Bounds on the magnetization of the infinite-U Hubbard model on a chain with four-rings and five sites per cell at n = 3/5

Spin-½ electrons move on an infinite one-dimensional lattice with sites A, B, C, D and E in each cell, and the operators c are projected so that no site is doubly occupied. Each cell's bonds, with the far end's cell offset in brackets, are of three types:
  α: A–B, A–D
  β: B–C, B–E, C–D, D–E
  γ: E–C(1)
Coordination numbers are 2 for A, and 3 for B, C, D and E.

  H = −Σ_bonds t T_ij,

with T_ij = Σ_σ (c†_iσ c_jσ + h.c.) and n_i = n_i↑ + n_i↓. Here t = 1. There are n = 3/5 electrons per site, or 3 per cell. Let m be twice the total Sᶻ per site, and e(m) the lowest energy per site at that m. How large can m be in a ground state, with and without a field term −b m?

Bounds are rounded outwards (lower ones down, upper ones up), the lines' intercepts down and trial values Φ up. Percentages come from the printed numbers, and the percentage of saturation is rounded up.

Lower bounds come from Anderson's argument. In a symmetry-averaged state equivalent terms have equal means, so one cell of H − μ Σ n_i − 2bSᶻ has the same mean as any cluster operator h with the same total coefficient for each type of term. That mean is at least the lowest level of h over all particle numbers. The equivalent sites are B ~ D and C ~ E. The coefficients are optimized on the sites A0 B0 D0 E0 C1, and then on A0 B0 C0 D0 E0 A1 B1 C1 D1 E1, there with T_ij and S_i·S_j allowed on further pairs (S_i the spin at i), in 9 s a point. Sites are named by position, so B1 is site B of cell 1. Upper bounds are from matrix-product states of bond dimension up to 56. The gap between the two is given relative to the energy 0.7164 that the lowest trial state gains over uncorrelated sites, filled at random. These have energy 0.

At m = 1/15, with sites numbered from 1 as listed, the coefficients on five sites, at μ = 0.8 and b = 0.02, round to
  h = −2(T_12 + T_13)/2 − 4(T_24 + T_34)/2 − T_45 − 0.8 n_1 − 1.6(n_2 + n_3)/2 − 1.82 n_4 + 0.22 n_5 − 0.04 Sᶻ_1 − 0.08(Sᶻ_2 + Sᶻ_3)/2 − 0.14 Sᶻ_4 + 0.06 Sᶻ_5.
With 0, 1, 2, … electrons the lowest levels are about 0.00, −4.58, −6.563, −6.566, −6.28, −4.16. The proved minimum gives e ≥ [−6.5660 + 0.8 × 3 + 0.02 × 1/3]/5 ≥ −0.8319. A separate certificate, not shown, has less rounded coefficients, and its own minimum over all particle numbers gives −0.8313.

At m = 7/15, the coefficients on five sites, at μ = 0.07 and b = 0.26, round to
  h = −2(T_12 + T_13)/2 − 4(T_24 + T_34)/2 − T_45 − 0.07 n_1 − 0.14(n_2 + n_3)/2 + 0.04 n_4 − 0.18 n_5 − 0.52 Sᶻ_1 − 1.04(Sᶻ_2 + Sᶻ_3)/2 − 1.11 Sᶻ_4 + 0.07 Sᶻ_5.
The levels are about 0.00, −3.69, −4.63, −4.723, −4.57, −1.72. The proved minimum gives e ≥ [−4.7234 + 0.07 × 3 + 0.26 × 7/3]/5 ≥ −0.7814. A separate certificate with less rounded coefficients gives −0.7813.

The table's other lower bounds, including all those on 10 sites, come from separate certificates that are not shown. Unless stated otherwise, what follows uses the better lower bound in each row. Full polarization is m = 3/5. Each certificate holds at every m, as a line of slope b below e(m).
m | lower bound, 5 sites | lower bound, 10 sites | upper bound | gap | the better bound's line
0 | −0.8321 | −0.7251 | −0.7162 | 1.2% | −0.7251
1/15 | −0.8313 | −0.7251 | −0.7162 | 1.2% | −0.7251
1/5 | −0.8259 | −0.7251 | −0.7164 | 1.2% | −0.7251
1/3 | −0.8108 | −0.7213 | −0.7101 | 1.6% | −0.7557 + 0.103m
2/5 | −0.7975 | −0.7121 | −0.7006 | 1.6% | −0.8181 + 0.265m
7/15 | −0.7813 | −0.6898 | −0.6778 | 1.7% | −0.8667 + 0.379m
3/5 | −0.7438 | −0.6356 | −0.6313 | 0.60% | –
At full polarization any large enough b will do, so no line is listed.

Without a field, no line may lie above a trial energy at the ground state's m. Here the state with m = 1/5 reaches −0.7164, so m ≤ (−0.7164 + 0.7557)/0.103 ≤ 0.39. That is 65% of saturation at most. By convexity and spin reversal e(0) is the minimum, so full polarization costs at least −0.6356 + 0.7164 = 0.0808 and at most −0.6313 + 0.7251 = 0.0938 per site. To beat the state with m = 2/5, saturation needs b ≥ (−0.6356 + 0.7006)/0.2 ≥ 0.325.

In a field, m minimizes e − bm. A line a + sm and a trial value Φ of e − bm then require a + (s − b)m ≤ Φ.
  At b = 0.08 the state with m = 1/3 reaches −0.7367, so m ≥ (−0.7367 + 0.7251)/(0 − 0.08) ≥ 0.14 and m ≤ (−0.7367 + 0.8667)/(0.379 − 0.08) ≤ 0.44.
  At b = 0.16 the state with m = 2/5 reaches −0.7646, so m ≥ (−0.7646 + 0.7251)/(0 − 0.16) ≥ 0.24 and m ≤ (−0.7646 + 0.8667)/(0.379 − 0.16) ≤ 0.47.
  At b = 0.22 the state with m = 2/5 reaches −0.7886, so m ≥ (−0.7886 + 0.7251)/(0 − 0.22) ≥ 0.28 and m ≤ (−0.7886 + 0.8667)/(0.379 − 0.22) ≤ 0.50.
  At b = 0.3 the state with m = 2/5 reaches −0.8206, so m ≥ (−0.8206 + 0.7557)/(0.103 − 0.3) ≥ 0.32 and m ≤ (−0.8206 + 0.8667)/(0.379 − 0.3) ≤ 0.59.

Convexity also brackets the field that holds a given m between chords (lower limits under 0.01 are left out):
  m = 1/15: b ≤ (−0.7101 + 0.7251)/(4/15) ≤ 0.06
  m = 1/5: b ≤ (−0.7101 + 0.7251)/(2/15) ≤ 0.12
  m = 1/3: b ≤ (−0.7006 + 0.7213)/(1/15) ≤ 0.32
  m = 2/5: b ≥ (−0.7121 + 0.7164)/0.2 ≥ 0.02 and b ≤ (−0.6313 + 0.7121)/0.2 ≤ 0.41
  m = 7/15: b ≥ (−0.6898 + 0.7006)/(1/15) ≥ 0.16 and b ≤ (−0.6313 + 0.6898)/(2/15) ≤ 0.44